Temple and Lehmann bounds for a power plus a logarithm in the g wave

In the continuum in three dimensions, H = −∇² + V(r) (ħ = 1, mass ½), with V(r) = √r + 4 ln r. Bound the lowest level E with ℓ = 4, using N-term polynomials in r times r⁵ e^(−1.5r) or in r² times r⁵ e^(−0.25r²) as reduced radial functions. Errors are relative to the kinetic energy.

Bounds are rounded outwards (lower ones down, upper ones up), and Temple's parameter ρ is rounded down. Errors and the gap come from the printed numbers.

Temple's bound, E ≥ ⟨H⟩ − σ²/(ρ − ⟨H⟩) with σ² = ⟨H²⟩ − ⟨H⟩², follows from (H − E)(H − ρ) ≥ 0. It needs a ρ above ⟨H⟩ and no higher than the rest of this sector's spectrum. Interval arithmetic shows V + 20/r² ≥ 12.3968 + 0.47985564/sinh²(0.19r) − 7.373064 sech²(0.19r). That Pöschl–Teller potential, a constant plus α²s(s − 1)/sinh²(αr) − α²b(b + 1) sech²(αr) with α = 0.19, s = 4.18 and b = 13.8, adds −α²(b − s − 2n)² to that constant for n nodes. It therefore has its second level at 12.3968 − (0.19·7.62)² ≈ 10.301, so take ρ = 10.3. For reference, node counting gives 9.09961690 < E < 9.09961691, with a kinetic energy near 2.46. The tables give the N-term Ritz upper bound, that state's variance and Temple bound, and Lehmann's lower bound. Brackets give errors from the middle of the node count's interval.

For u = r⁵ e^(−1.5r), Hu/u = 15/r − 2.25 + √r + 4 ln r. ⟨1/r⟩ = 0.3, ⟨√r⟩ = 323323√3 √π/524288 ≈ 1.8932251 and ⟨ln r⟩ ≈ 1.2531403, so ⟨H⟩ ≈ 9.155786. The square is 225/r² − 67.5/r + 30/√r + 5.0625 − 4.5√r + r + 16 ln²(r) + 120 ln(r)/r − 18 ln r + 8√r ln r, so ⟨H²⟩ ≈ 22.50000 − 20.25000 + 16.22764 + 5.06250 − 8.51951 + 3.66667 + 26.64843 + 41.51305 − 22.55653 + 19.68389 ≈ 83.9761 and σ² ≈ 0.1477. Temple subtracts 0.1477/1.144 ≈ 0.1291.
With u normalized and ru added, the matrices of 1, H and H² are S ≈ [[1, 3.66667], [3.66667, 14.6667]], H ≈ [[9.15579, 33.7201], [33.7201, 136.979]] and G ≈ [[83.9761, 310.589], [310.589, 1283.37]]. From the unrounded entries, Ritz's equation is λ² − 19.62247λ + 95.81263 ≈ 0. Lehmann's bound, the best Temple bound in the span, is the root below ρ of det(G − ρH − λ(H − ρS)), here λ² − 22.8721λ + 125.136 ≈ 0.
N | Ritz | its σ² | its Temple bound | Lehmann
1 | 9.156 (2.3%) | 0.148 | 9.026 (3.0%) | 9.026 (3.0%)
2 | 9.143 (1.8%) | 0.180 | 8.98 (4.9%) | 9.059 (1.7%)
3 | 9.110 (0.42%) | 0.0361 | 9.079 (0.84%) | 9.0962 (0.14%)
4 | 9.100162 (0.022%) | 0.00488 | 9.0960 (0.15%) | 9.0976 (0.082%)
6 | 9.099741 (0.0050%) | 0.000946 | 9.09895 (0.027%) | 9.09929 (0.013%)
8 | 9.0996207 (0.00015%) | 0.0000715 | 9.099561 (0.0023%) | 9.099585 (0.0013%)
At N = 8 (0.1 s), the Ritz state's innermost 1% of probability carries 78% of σ², and its outermost 1% carries 7%. The node count's ρ = 10.33 would take Lehmann's bound to 9.099588 (0.0012%).

For u = r⁵ e^(−0.25r²), Hu/u = 5.5 + √r − 0.25r² + 4 ln r. ⟨√r⟩ ≈ 1.7899521, ⟨r²⟩ = 11 and ⟨ln r⟩ ≈ 1.1521202, so ⟨H⟩ ≈ 9.148433. The square is 30.25 + 11√r + r − 2.75r² − 0.5r^(5/2) + 0.0625r⁴ + 16 ln²(r) + 44 ln r + 8√r ln r − 2r² ln r, so ⟨H²⟩ ≈ 30.250000 + 19.689473 + 3.242198 − 30.250000 − 10.292225 + 8.937500 + 22.035464 + 50.693287 + 16.846153 − 27.346644 ≈ 83.805206 and σ² ≈ 0.11138. Temple subtracts 0.11138/1.1516 ≈ 0.09672.
Adding r²u gives S ≈ [[1, 11], [11, 143]], H ≈ [[9.14843, 100.028], [100.028, 1327.15]] and G ≈ [[83.8052, 910.171], [910.171, 12371.1]]. From the unrounded entries, Ritz's equation is λ² − 19.7622λ + 97.0827 ≈ 0. Lehmann's is λ² − 20.8966λ + 107.217 ≈ 0.
N | Ritz | its σ² | its Temple bound | Lehmann
1 | 9.1485 (2.0%) | 0.1114 | 9.051 (2.0%) | 9.051 (2.0%)
2 | 9.138 (1.6%) | 0.107 | 9.045 (2.2%) | 9.051 (2.0%)
3 | 9.1021 (0.10%) | 0.0131 | 9.0911 (0.35%) | 9.0920 (0.31%)
4 | 9.10191 (0.093%) | 0.0136 | 9.0905 (0.37%) | 9.0926 (0.29%)
6 | 9.09985 (0.0095%) | 0.00241 | 9.0978 (0.074%) | 9.0980 (0.066%)
8 | 9.099659 (0.0017%) | 0.000640 | 9.09912 (0.020%) | 9.09916 (0.019%)
At N = 8 (0.7 s), the Ritz state's innermost 1% of probability carries 54% of σ², and its outermost 1% carries 9%.

With ρ = 10.3, the tables give at best 9.099585 ≤ E ≤ 9.0996207, a gap of 0.0015%.